An electron in a hard sphere with a transverse electric field and a magnetic field

In atomic units and without spin, H = ½(p + A)² + 10x, with A = 4(−y, x, 0), in the continuum ball r < 1, with ψ = 0 at its wall. Enclose E, the lowest level with odd parity in z. Levels are counted within that sector.

Bounds are rounded outwards (lower ones and floors down, upper ones up). Gaps come from the printed numbers.

Split off U = 10x + 8(x² + y²), which is at least −10 in the ball. The rest, including 4L_z, separates, and local energies bound its first levels:
level | orbital (m) | at least | with U = −10
1 | 2p (0) | 10.09 | 0.09
2 | 3d (−1) | 12.60 | 2.60
3 | 4f (−2) | 16.41 | 6.41
4 | 3d (1) | 20.60 | 10.60
5 | 5g (−3) | 21.47 | 11.47
6 | 4f (0) | 24.41 | 14.41
7 | 6h (−4) | 27.76 | 17.76

Try f = r(1 − r)Y(1, 0), where Y(ℓ, m) are normalized spherical harmonics with Condon–Shortley signs.
  xY(1, 0) = r[−(√10/10)Y(2, 1) + (√10/10)Y(2, −1)], and ⟨r⟩ = 5/8.
  (x² + y²)Y(1, 0) = r²[(2/5)Y(1, 0) − (2√21/35)Y(3, 0)], and ⟨r²⟩ = 5/12.
With ⟨½p²⟩ = 21/2, E ≤ 10.5 + 4/3 ≤ 11.84, and the variance is 43.41. Temple's bound E ≥ ⟨H⟩ − variance/(ρ − ⟨H⟩) needs a floor ρ under level 2 but above ⟨H⟩, and 2.60 is too low.

To raise it, replace U by sU − 10(1 − s), so that every level rises with s. A floor ρ for one level then stays valid at larger s. There, each negative root of (H − ρ)v = μ(H − ρ)²v in a basis gives a floor ρ + 1/μ for one of the levels below (Lehmann). With 455 polynomials, and each s chosen beforehand from their Ritz values:
s | floor used | new floors, from level 1 | seconds, given the matrices
0.25 | 17.76 for level 7 | 2.78, 5.57, 9.55, 13.56, 14.73, 17.35 | 0.08
0.4 | 17.35 for level 6 | 4.31, 7.32, 11.42, 15.28, 16.68 | 0.08
0.5 | 16.68 for level 5 | 5.30, 8.47, 12.65, 16.41 | 0.07
0.75 | 16.41 for level 4 | 7.70, 11.27, 15.71 | 0.07
1 | 15.71 for level 3 | 10.01, 14.00 | 0.07
With ρ = 14.00 as the floor for level 2, the single function f gives about 11.833 − 43.41/2.167, so E ≥ −9. Three orthogonal functions, each normalized, do better:
function | row of H | row of H² | coefficient
r(1 − r)Y(1, 0) | 11.83, −2.04, 2.04 | 183.4, −78.9, 62.6 | 5
r²(1 − r)Y(2, 1) | −2.04, 24.33, 0 | −78.9, 749.9, −7.3 | 1
r²(1 − r)Y(2, −1) | 2.04, 0, 16.33 | 62.6, −7.3, 424.7 | −1
That mixture has ⟨H⟩ ≈ 295.61/27 ≈ 10.95, ⟨H²⟩ ≈ 4359.2/27 ≈ 161.5 and variance 41.6, so −3 ≤ E ≤ 11.

Lehmann's lower bound is Temple's for the best mixture. Here it and Ritz's upper bound use polynomials in r, x, y and z that vanish at the wall, and Δ ≈ 3.98 is the distance to level 2.
degree | functions | Lehmann from 14.00 | Ritz | gap/Δ | seconds, given the matrices
2 | 1 | −9 | 12 | 5.3 | 0.003
3 | 4 | 7.9 | 10.5 | 0.65 | 0.003
4 | 10 | 9.79 | 10.09 | 0.075 | 0.004
5 | 20 | 9.974 | 10.027 | 0.013 | 0.003
6 | 35 | 10.0175 | 10.0201 | 6.5e-4 | 0.004
8 | 84 | 10.019436 | 10.019484 | 1.2e-5 | 0.007
10 | 165 | 10.01948188 | 10.01948215 | 6.8e-8 | 0.02
The first floor, 2.60, is below E itself.

The best function has ⟨x⟩ ≈ −0.227 (f has 0) and ⟨x² + y²⟩ ≈ 0.173 (f has 0.167), and its largest weights are 0.7686 on Y(1, 0), 0.1948 on Y(2, −1), 0.0188 on Y(2, 1), 0.0167 on Y(3, −2) and 6.7e-4 on Y(4, −3) (uncertified).

Scaling the applied fields:
factor | steps in s | level 2's floor before | after | lower | upper
0.1 | 1 | 15.20 | 15.71 | 10.0958 | 10.0959
0.3 | 1 | 12.40 | 15.54 | 10.0988 | 10.0989
0.7 | 2 | 6.80 | 14.52 | 10.0865 | 10.0866
1 | 5 | 2.60 | 14.00 | 10.0194 | 10.0195
1.3 | 7 | −1.60 | 13.60 | 9.8694 | 9.8695